A ring of 13 squares around 1/3 of a flux quantum

· A B C D ·
E F G ○ H I
· J K L M ·

A flux f = 1/3 threads the hole ○, and the lettered unit squares are field-free, with Neumann walls. Bound the lowest eigenvalue λ₁ of the continuum magnetic Laplacian.

Bounds, including those on the difference between two levels, are rounded outwards (lower ones down, upper ones up). Gaps and that difference come from the printed bounds.

For an upper bound, let ψ have constant modulus, and let its phase change only across the strips from the hole to the outside: C and L of length 1; HI of length 2; EFG of length 3. They add like resistors, to Σ1/length = 17/6, so λ₁ ≤ (2π/3)²/(13×17/6) ≤ 0.120.

From below, split ψ into its means on the squares and a remainder, which costs at least π². That gives 1/λ₁ ≤ 1/a + 1/π², where a is the lowest level of the squares' graph Laplacian, with the phase 2π/3 on KL. Less 0.0431, that matrix has these Gaussian pivots:

square | neighbours | diagonal | pivot
A | B F | 1.9569 | 1.957
B | A C G | 2.9569 | 2.446
C | B D | 1.9569 | 1.548
D | C H | 1.9569 | 1.311
E | F | 0.9569 | 0.957
F | A E G J | 3.9569 | 2.252
G | B F K | 2.9569 | 1.646
H | D I M | 2.9569 | 2.148
I | H | 0.9569 | 0.491
J | F K | 1.9569 | 1.296
K | G J L | 2.9569 | 0.883
L | K M | 1.9569 | 0.825
M | H L | 1.9569 | 0.00083

All 13 are positive, so a > 0.0431 and λ₁ ≥ 0.0429. On Crouzeix–Raviart triangles of diameter h:

h | edges | Liu's bound | linear Ritz | gap/Ritz | time
1 | 89 | 0.0483 | 0.0640 | 25% | 10 ms
1/2 | 334 | 0.0522 | 0.0586 | 11% | 30 ms
1/4 | 1292 | 0.0539 | 0.0565 | 4.6% | 50 ms
1/8 | 5080 | 0.05467 | 0.05568 | 1.8% | 0.2 s

Given Liu's bound on a higher level, Lehmann–Goerisch with quartic elements encloses two.

f | graph bound | given | λ₁ | λ₂ | strips' bound
1/10 | 0.00411 | λ₃ ≥ 0.838 | 0.005283 to 0.005284 | 0.3152 to 0.3153 | 6π²/5525 ≤ 0.0108
1/5 | 0.0161 | λ₃ ≥ 0.864 | 0.02081 to 0.02082 | 0.2826 to 0.2827 | 24π²/5525 ≤ 0.0429
3/10 | 0.0353 | λ₃ ≥ 0.894 | 0.04541 to 0.04542 | 0.2391 to 0.2392 | 54π²/5525 ≤ 0.0965
1/3 | 0.0429 | λ₃ ≥ 0.904 | 0.05516 to 0.05517 | 0.2238 to 0.2239 | 8π²/663 ≤ 0.120
2/5 | 0.0587 | λ₃ ≥ 0.918 | 0.07549 to 0.07550 | 0.1950 to 0.1951 | 96π²/5525 ≤ 0.172
9/20 | 0.0690 | λ₃ ≥ 0.925 | 0.08878 to 0.08880 | 0.1779 to 0.1780 | 243π²/11050 ≤ 0.218
1/2 | 0.0736 | λ₃ ≥ 0.927 | 0.09468 to 0.09469 | 0.1707 to 0.1708 | 6π²/221 ≤ 0.268

At f = 1/2 they avoid crossing by 0.0760 to 0.0762, and the lower quartic state has these probabilities, in percent and uncertified:

   · 13.4 10.1  4.6  1.2    ·
16.3 14.0 11.0    ○  0.1 <0.1
   · 13.4 10.1  4.6  1.2    ·